Do the charges −1, −0.95 and 1.05 bind at masses 1, 1 and 1/2?

In the 3D continuum (ħ = 1), three particles with masses 1, 1 and 1/2 and charges −1, −0.95 and 1.05 have
H = p₁²/2 + p₂²/2 + p₃² + 0.95/r₁₂ − 1.05/r₁₃ − 0.9975/r₂₃.
E is the bottom of the spectrum at zero total momentum, with no exchange symmetry imposed.

Final and intermediate bounds are rounded outwards (lower ones down, upper ones up), with their coefficients rounded in the safe direction. Percentages come from the printed numbers.

1. The threshold. The atom 13 has reduced mass 1/3 and energy −0.18375 and the atom 23 has reduced mass 1/3 and energy −0.165834375, so binding means E < −0.18375. Far away, particle 2 feels −0.0475/r, which guarantees some binding but not how much.

2. One exponential. Any state's mean energy bounds E from above. Put r₁₂ = x + y, r₁₃ = x + z, r₂₃ = y + z, with volume r₁₂r₁₃r₂₃ dx dy dz. For the weight exp(−αx − βy − γz), let Π = αβγ. In units of 1/Π³, the overlap (the integral of 1) is 2(α + β + γ)(αβ + αγ + βγ) − 4Π, and the integral of 1/r₁₂ is 2α²β² + (α + β + γ)Π. By parts, ψ = e^(−F) has ⟨p²⟩ = ⟨∇²F⟩/2. Between two exponentials with exponents a, b and a′, b′ at a particle, its p² gives (a + b)(a′ + b′) − (ab′ + a′b)(1 − cos θ), with θ the angle there, and the integral of 1 − cos θ₁ is 4α²(β + γ). Take ψ = exp(−13r₁₃/2 − r₂₃/2).
ψ² has (α, β, γ) = (13, 1, 14), Π = 182 and overlap 2·28·209 − 4·182 = 10976. 1/r₁₂ gives 2·13² + 5096 = 5434, 1/r₁₃ gives 2·182² + 5096 = 71344 and 1/r₂₃ gives 2·14² + 5096 = 5488.
Then p₁² gives (13/2)·71344 = 463736, p₂² gives (1/2)·5488 = 2744 and p₃² gives (13/2)·71344 + (1/2)·5488 = 466480. The kinetic energy is (1/2)·463736 + (1/2)·2744 + 466480 = 699720 and the net attraction is −0.95·5434 + 1.05·71344 + 0.9975·5488 = 75223.18.
Multiplying the exponents by λ gives ⟨H⟩ ≤ 63.75λ² − 6.85342λ. At λ ≈ 0.05375, E ≤ −6.85342²/(4·63.75) ≤ −0.18419. That is 0.24% below −0.18375.

3. Two exponentials. Take ψ = φ + 0.9χ, with φ = exp(−r₁₂ − 11r₁₃ − 2r₂₃) and χ = exp(−4r₁₃ − 11r₂₃).
φ² has (α, β, γ) = (24, 6, 26), Π = 3744 and overlap 2·56·924 − 4·3744 = 88512. 1/r₁₂ gives 2·144² + 209664 = 251136, 1/r₁₃ gives 2·624² + 209664 = 988416 and 1/r₂₃ gives 2·156² + 209664 = 258336.
Then p₁² gives 251136 + 11·988416 = 11123712, p₂² gives 251136 + 2·258336 = 767808 and p₃² gives 11·988416 + 2·258336 = 11389248. The kinetic energy is (1/2)·11123712 + (1/2)·767808 + 11389248 = 17335008 and the net attraction is −0.95·251136 + 1.05·988416 + 0.9975·258336 = 1056947.76.
φχ has (α, β, γ) = (16, 14, 28), Π = 6272 and overlap 2·58·1064 − 4·6272 = 98336. 1/r₁₂ gives 2·224² + 363776 = 464128, 1/r₁₃ gives 2·448² + 363776 = 765184 and 1/r₂₃ gives 2·392² + 363776 = 671104. The three 1 − cos θ give 43008, 34496 and 94080.
Then p₁² gives 48·98336 − 4·43008 = 4548096, p₂² gives 33·98336 − 11·34496 = 2865632 and p₃² gives 195·98336 − 129·94080 = 7039200. The kinetic energy is (1/2)·4548096 + (1/2)·2865632 + 7039200 = 10746064 and the net attraction is −0.95·464128 + 1.05·765184 + 0.9975·671104 = 1031947.84.
χ² has (α, β, γ) = (8, 22, 30), Π = 5280 and overlap 2·60·1076 − 4·5280 = 108000. 1/r₁₂ gives 2·176² + 316800 = 378752, 1/r₁₃ gives 2·240² + 316800 = 432000 and 1/r₂₃ gives 2·660² + 316800 = 1188000.
Then p₁² gives 4·432000 = 1728000, p₂² gives 11·1188000 = 13068000 and p₃² gives 4·432000 + 11·1188000 = 14796000. The kinetic energy is (1/2)·1728000 + (1/2)·13068000 + 14796000 = 22194000 and the net attraction is −0.95·378752 + 1.05·432000 + 0.9975·1188000 = 1278815.6.
Relative to φ², the other two have the weights 1.8·(117/196)³ ≈ 0.3828793 and 0.81·(39/55)³ ≈ 0.2887957. The sums are about 157353 for the norm, 27859000 for the kinetic energy and 1821380 for the attraction.
Multiplying the exponents by λ gives ⟨H⟩ ≤ 177.048λ² − 11.5751λ. At λ ≈ 0.03269, E ≤ −11.5751²/(4·177.048) ≤ −0.18919.

Result: E ≤ −0.18919. The system is bound by at least 0.18919 − 0.18375 = 0.00544, or about 3.0% of the atom's binding energy. A large basis gives −0.19457 (uncertified), so the proof finds about 50% of the binding.
Step 3's state has ⟨1/r₁₂⟩ ≤ 0.112, ⟨1/r₁₃⟩ ≈ 0.292 and ⟨1/r₂₃⟩ ≈ 0.178. So it stays below −0.18375 while the coefficient of 1/r₁₂ is under 0.95 + 0.00544/0.112 ≥ 0.998.

Second case. Three particles with masses 1, 1 and 1/2 and charges −1, −1.05 and 1.05 have
H = p₁²/2 + p₂²/2 + p₃² + 1.05/r₁₂ − 1.05/r₁₃ − 1.1025/r₂₃.

1. The threshold. The atom 13 has reduced mass 1/3 and energy −0.18375 and the atom 23 has reduced mass 1/3 and energy −0.202584375, so binding means E < −0.202584375.

2. One exponential. Take ψ = exp(−r₁₃/2 − 13r₂₃/2).
ψ² has (α, β, γ) = (1, 13, 14), Π = 182 and overlap 2·28·209 − 4·182 = 10976. 1/r₁₂ gives 2·13² + 5096 = 5434, 1/r₁₃ gives 2·14² + 5096 = 5488 and 1/r₂₃ gives 2·182² + 5096 = 71344.
Then p₁² gives (1/2)·5488 = 2744, p₂² gives (13/2)·71344 = 463736 and p₃² gives (1/2)·5488 + (13/2)·71344 = 466480. The kinetic energy is (1/2)·2744 + (1/2)·463736 + 466480 = 699720 and the net attraction is −1.05·5434 + 1.05·5488 + 1.1025·71344 = 78713.46.
Multiplying the exponents by λ gives ⟨H⟩ ≤ 63.75λ² − 7.17141λ. At λ ≈ 0.05625, E ≤ −7.17141²/(4·63.75) ≤ −0.20168. That is 0.45% above −0.202584375.

3. Two exponentials. Take ψ = φ + 0.8χ, with φ = exp(r₁₂ − 10r₁₃ − 5r₂₃) and χ = exp(−r₁₂ − r₁₃ − 10r₂₃).
φ² has (α, β, γ) = (18, 8, 30), Π = 4320 and overlap 2·56·924 − 4·4320 = 86208. 1/r₁₂ gives 2·144² + 241920 = 283392, 1/r₁₃ gives 2·540² + 241920 = 825120 and 1/r₂₃ gives 2·240² + 241920 = 357120.
Then p₁² gives −283392 + 10·825120 = 7967808, p₂² gives −283392 + 5·357120 = 1502208 and p₃² gives 10·825120 + 5·357120 = 10036800. The kinetic energy is (1/2)·7967808 + (1/2)·1502208 + 10036800 = 14771808 and the net attraction is −1.05·283392 + 1.05·825120 + 1.1025·357120 = 962539.2.
φχ has (α, β, γ) = (11, 15, 26), Π = 4290 and overlap 2·52·841 − 4·4290 = 70304. 1/r₁₂ gives 2·165² + 223080 = 277530, 1/r₁₃ gives 2·286² + 223080 = 386672 and 1/r₂₃ gives 2·390² + 223080 = 527280. The three 1 − cos θ give 19844, 33300 and 70304.
Then p₁² gives 18·70304 − 9·19844 = 1086876, p₂² gives 44·70304 + 5·33300 = 3259876 and p₃² gives 165·70304 − 105·70304 = 4218240. The kinetic energy is (1/2)·1086876 + (1/2)·3259876 + 4218240 = 6391616 and the net attraction is −1.05·277530 + 1.05·386672 + 1.1025·527280 = 695925.3.
χ² has (α, β, γ) = (4, 22, 22), Π = 1936 and overlap 2·48·660 − 4·1936 = 55616. 1/r₁₂ gives 2·88² + 92928 = 108416, 1/r₁₃ gives 2·88² + 92928 = 108416 and 1/r₂₃ gives 2·484² + 92928 = 561440.
Then p₁² gives 108416 + 108416 = 216832, p₂² gives 108416 + 10·561440 = 5722816 and p₃² gives 108416 + 10·561440 = 5722816. The kinetic energy is (1/2)·216832 + (1/2)·5722816 + 5722816 = 8692640 and the net attraction is −1.05·108416 + 1.05·108416 + 1.1025·561440 = 618987.6.
Relative to φ², the other two have the weights 1.6·(144/143)³ ≈ 1.633802 and 0.64·(270/121)³ ≈ 7.110746. The sums are about 596542 for the norm, 87025600 for the kinetic energy and 6501010 for the attraction.
Multiplying the exponents by λ gives ⟨H⟩ ≤ 145.884λ² − 10.8978λ. At λ ≈ 0.03735, E ≤ −10.8978²/(4·145.884) ≤ −0.20352.

Result: E ≤ −0.20352. The system is bound by at least 0.20352 − 0.202584375 ≥ 0.00093, or about 0.46% of the atom's binding energy, which step 2's state missed. A large basis gives −0.20864 (uncertified), so the proof finds about 15% of the binding.
Step 3's state has ⟨1/r₁₂⟩ ≤ 0.0945, ⟨1/r₁₃⟩ ≈ 0.139 and ⟨1/r₂₃⟩ ≈ 0.326. So it stays below −0.202584375 while the coefficient of 1/r₁₂ is under 1.05 + 0.00093/0.0945 ≥ 1.0598.